The dipole moment μ_z of stannylene from density matrices under an energy cap

Stannylene, SnH₂, lies in the yz plane, with z pointing from Sn along the bisector of its two equal bonds. It has Sn–H = 1.79 Å and ∠HSnH = 90°. Ĥ is the Coulomb Hamiltonian of 6 electrons (18 more are frozen) in 7 orbitals: 5a₁² 3b₂² 6a₁² of Hartree–Fock (RHF) in def2-TZVP (whose core potential replaces a further 28 electrons, not counted in the labels), and the span of their 4 most occupied MP2 natural virtuals. Its rounded integrals define a finite-basis problem, not the continuum one. Energies are in mEh, with totals counted from E(RHF) = −214.475 Eh. The Fock levels are 5a₁ −611, 3b₂ −406, 6a₁ −321, 3b₁ 108, 4b₂ 251, 7a₁ 388 and 8a₁ 446. Percentages are uncertified weights of vectors in excitations i → a of the RHF determinant (only the largest are listed).

ψ is the lowest of 152 ¹A₁ states (in C₂v), and A is the dipole moment μ_z, Σqz over all charges q, about the centre of nuclear charge (in D). Operators are projected on these states. Enclose ⟨A⟩ in ψ by semidefinite programs over the 245 elements of the one- and two-electron density matrices, given the electron number N, the spin S and an upper bound U on the energy. Bounds are rounded outwards. Widths are taken from the printed bounds; other table entries, intermediate steps and diagnostics use unrounded values.

The one-electron matrix of A has the rounded eigenvalues −6.66, −5.69, −4.71, −1.2, 1.24, 2.17, 5.02, and the frozen electrons add 10.56. Filling the unrounded ones from either end with 3 pairs gives A₋ = −23.6 ≤ A ≤ A₊ = 27.5. Shell by shell, RHF gives 10.558 (frozen electrons) − 2×2.551 (5a₁) − 2×4.079 (3b₂) + 2×0.976 (6a₁) ≈ −0.75. Every state has ⟨O†O⟩ ≥ 0 for O ~ aa (D), a†a† (Q) and a†a (G), and ⟨O†O + OO†⟩ ≥ 0 for aaa (T1) and a†aa (T2). For O ~ a†a that keep its spin and spatial symmetry, the eigenstate ψ also obeys 7 Brillouin equations ⟨[Ĥ, O]⟩ = 0 (B) and, being the lowest, stability, ⟨[O†, [Ĥ, O]]⟩ ≥ 0 (St). So ⟨A⟩ lies between the extremes of A over all density matrices that pass these tests and have ⟨Ĥ⟩ ≤ U; no gap is needed. With U = −52.02, from full CI, verified dual solutions give these intervals, whose widths are in units of 0.0263, the distance from RHF's −0.7506 to the uncertified true −0.7243:
conditions | largest block | seconds | energy ≥ | ⟨A⟩ | width
D and occupations ≤ 2 | 14 | 0.12 | −1041 | [−18.5, 13.6] | 1200
DQ | 14 | 0.14 | −139 | [−5.4, 4.2] | 370
DQG | 21 | 0.40 | −62.0 | [−2.5, 1.0] | 130
DQG + B | 21 | 0.26 | −62.0 | [−1.09, −0.32] | 29
DQG + T1 + T2 | 124 | 4.2 | −52.17 | [−0.93, −0.52] | 16
DQG + T1 + T2 + B | 124 | 4.2 | −52.17 | [−0.767, −0.682] | 3.2

B removes 78% of the DQG width. It cannot raise the energy bound, since the relaxed set is closed under orbital rotations. T1 and T2 take the distance from that bound to U from 9.98 to 0.15, for which a square-root law predicts a width of 3.5×√(0.15/9.98) ≈ 0.43; it is 0.41. Keeping occupations between 0 and 2, DQG + B gives [−1.3, 0.0] without D, [−1.2, −0.1] without Q and [−2.1, 1.9] without G.

On states of this N and S, with the squares O†O sorted by O's spin, the DQG certificates read, with rounded multipliers, A + 2.5 ⪰ 0.0854(U − Ĥ) + squares, whose mean in ψ includes 49% from singlet G, 28% from triplet G and 12% from singlet D; and 1.0 − A ⪰ 0.0857(U − Ĥ) + squares, whose mean in ψ includes 49% from singlet G, 26% from triplet G and 16% from singlet D. DQG's extreme one-electron density matrices (uncertified) differ most in:
element | of A | at the minimum | in ψ | at the maximum
6a₁–7a₁ | 3.48 | −0.137 | −0.020 | 0.090
3b₂–4b₂ | 2.93 | −0.064 | 0.029 | 0.119
6a₁–8a₁ | 2.01 | −0.067 | −0.006 | 0.053
5a₁–8a₁ | 0.79 | −0.032 | −0.007 | 0.017
The minimum has |⟨[Ĥ, O]⟩| = 160 for the rotation of 6a₁ into 7a₁, and a violated doublet T2 condition, led by a†(7a₁) a(8a₁) a(3b₂). The maximum has |⟨[Ĥ, O]⟩| = 150 for the rotation of 6a₁ into 7a₁, and a violated doublet T2 condition, led by a†(4b₂) a(7a₁) a(3b₂).

Looser caps give these intervals, beside the extremes over genuine states under the same cap:
cap U | all ¹A₁ states (uncertified) | DQG | DQG + B | DQG + B + St
none | – | [−23.6, 27.5] | [−14.9, 22.6] | [−8.6, 12.4]
0 (RHF) | [−4.6, 3.2] | [−5.0, 3.5] | [−1.7, 0.6] | [−1.7, 0.6]
−49.9 (CISD) | [−1.5, 0.1] | [−2.7, 1.2] | [−1.12, −0.27] | [−1.12, −0.27]
−52.02 (full CI) | [−0.78, −0.67] | [−2.5, 1.0] | [−1.09, −0.32] | [−1.09, −0.32]

Under the RHF and CISD caps, DQG + B gives a narrower interval than perfect knowledge of which density matrices belong to states would. With no cap, B and St leave 41% of DQG's interval, and B alone 73%. Every interval contains the RHF value, −0.7506, so the direction of the correlation shift is not decided. ⟨A⟩ is negative, as DQG + B is the first to prove.